A trapped particle with a non-parabolic dispersion

(a) A particle on the line has the energy K + x², with ħ = 1 and K = p⁴/4 + 4|p|³ − 2p², where p is its momentum. Enclose its lowest level, written E₀.
(b) As in (a), with K = p⁴/2 + 4|p|³ − 2p².
(c) As in (a), with K = 9p⁴ + 4|p|³ − 2p².

Bounds are rounded outwards (lower ones down, upper ones up). Gaps and percentages come from the rounded numbers as printed.

(a) In momentum space the trap acts as the kinetic energy and K as the potential. Renaming p as x gives H = −d²/dx² + V. Here V = x⁴/4 + 4|x|³ − 2x². The ground state has no node, so work among even states. By symmetry all formulas are written for x > 0.

For real W(x), integrating ‖ψ′ + Wψ‖² by parts gives H = A†A + U, with A = d/dx + W and U = V + W′ − W² (W(0) = 0 leaves no boundary term). As A†A ≥ 0, E₀ ≥ inf U, and a number lies under U if the difference can be written with no negative term.

With W = ax, U = x⁴/4 + 4x³ − (a² + 2)x² + a, and inf U is largest near a = 1.35. For W = 3x/2,
  W′ = 3/2 and W² = 9x²/4
  U = x⁴/4 + 4x³ − 17x²/4 + 3/2
  U − 5/6 = x⁴/4 + 4x³ − 17x²/4 + 2/3 = (x − 2/3)²(x²/4 + 13x/3 + 25/18) + (1/36)(x − 4/3)² ≥ 0
so E₀ ≥ 5/6 > 0.833.

With W = bx² + ax, U = (1/4 − b²)x⁴ + (4 − 2ab)x³ − (a² + 2)x² + 2bx + a, and inf U is largest near a = 1.17 and b = 0.500. For W = x²/2 + 5x/4,
  W′ = x + 5/4 and W² = x⁴/4 + 5x³/4 + 25x²/16
  U = 11x³/4 − 57x²/16 + x + 5/4
  U − 57/50 = 11x³/4 − 57x²/16 + x + 11/100 = (x − 7/10)²(11x/4 + 919/4880) + (121/1220)(x − 93/220)² ≥ 0
so E₀ ≥ 57/50 = 1.14.

Upper bound. The mean energy of any trial state is at least E₀. The state ψ = e^(−a²x²/2) has ⟨xⁿ⁺²⟩/⟨xⁿ⟩ = (n + 1)/(2a²) and ⟨x⟩ = 1/(√π·a), and kinetic energy a²/2. So ⟨H⟩ = a²/2 + 3/(16a⁴) + 4/(√π·a³) − 1/a², which has a minimum near a = 1.36, and a = 4/3 gives E₀ ≤ 8/9 + 243/4096 + 27/(16√π) − 9/16 < 1.338.

So 1.140 ≤ E₀ ≤ 1.338, a gap of 14% of the zero-point energy (1.38). Numerically (uncertified) E₀ ≈ 1.3135. On the same scale the lower bounds 0.833 and 1.140 miss it by 35% and 13%, and the upper by 1.8%.

(b) Here V = x⁴/2 + 4|x|³ − 2x².

With W = ax, U = x⁴/2 + 4x³ − (a² + 2)x² + a, and inf U is largest near a = 1.40. For W = 3x/2,
  W′ = 3/2 and W² = 9x²/4
  U = x⁴/2 + 4x³ − 17x²/4 + 3/2
  U − 7/8 = x⁴/2 + 4x³ − 17x²/4 + 5/8 = x(x − 2/3)²(x/2 + 14/3) + (7/4)(x − 16/27)² + 61/5832 ≥ 0
so E₀ ≥ 7/8 = 0.875.

With W = bx² + ax, U = (1/2 − b²)x⁴ + (4 − 2ab)x³ − (a² + 2)x² + 2bx + a, and inf U is largest near a = 1.25 and b = 0.675. For W = 2x²/3 + 5x/4,
  W′ = 4x/3 + 5/4 and W² = 4x⁴/9 + 5x³/3 + 25x²/16
  U = x⁴/18 + 7x³/3 − 57x²/16 + 4x/3 + 5/4
  U − 635/512 = x⁴/18 + 7x³/3 − 57x²/16 + 4x/3 + 5/512 = (x − 3/4)²(x²/18 + 29x/12 + 5/288) + x²/72 ≥ 0
so E₀ ≥ 635/512 > 1.240.

Upper bound. The state ψ = e^(−a²x²/2) has ⟨xⁿ⁺²⟩/⟨xⁿ⟩ = (n + 1)/(2a²) and ⟨x⟩ = 1/(√π·a), and kinetic energy a²/2. So ⟨H⟩ = a²/2 + 3/(8a⁴) + 4/(√π·a³) − 1/a², which has a minimum near a = 1.38, and a = 4/3 gives E₀ ≤ 8/9 + 243/2048 + 27/(16√π) − 9/16 < 1.398.

So 1.240 ≤ E₀ ≤ 1.398, a gap of 11% of the zero-point energy (1.43). Numerically (uncertified) E₀ ≈ 1.3647. On the same scale the lower bounds 0.875 and 1.240 miss it by 34% and 8.7%, and the upper by 2.3%.

(c) Here V = 9x⁴ + 4|x|³ − 2x².

With W = ax, U = 9x⁴ + 4x³ − (a² + 2)x² + a, and inf U is largest near a = 2.22. For W = 2x,
  W′ = 2 and W² = 4x²
  U = 9x⁴ + 4x³ − 6x² + 2
  U − 3/2 = 9x⁴ + 4x³ − 6x² + 1/2 = (x − 5/12)²(9x² + 23x/2 + 1/48) + 2(x − 95/192)² + 373/55296 ≥ 0
so E₀ ≥ 3/2 = 1.5.

With W = bx² + ax, U = (9 − b²)x⁴ + (4 − 2ab)x³ − (a² + 2)x² + 2bx + a, and inf U is largest near a = 2.04 and b = 1.30. For W = 13x²/10 + 41x/20,
  W′ = 13x/5 + 41/20 and W² = 169x⁴/100 + 533x³/100 + 1681x²/400
  U = 731x⁴/100 − 133x³/100 − 2481x²/400 + 13x/5 + 41/20
  U − 81/40 = (x − 3/5)²(731x²/100 + 3721x/500 + 5/72) + 2417x²/90000 + 79x/18750 ≥ 0
so E₀ ≥ 81/40 > 2.02.

Upper bound. The state ψ = e^(−a²x²/2) has ⟨xⁿ⁺²⟩/⟨xⁿ⟩ = (n + 1)/(2a²) and ⟨x⟩ = 1/(√π·a), and kinetic energy a²/2. So ⟨H⟩ = a²/2 + 27/(4a⁴) + 4/(√π·a³) − 1/a², which has a minimum near a = 1.79, and a = 7/4 gives E₀ ≤ 49/32 + 1728/2401 + 256/(343√π) − 16/49 < 2.35.

So 2.02 ≤ E₀ ≤ 2.35, a gap of 14% of the zero-point energy (2.33). Numerically (uncertified) E₀ ≈ 2.292. On the same scale the lower bounds 1.50 and 2.02 miss it by 34% and 12%, and the upper by 2.5%.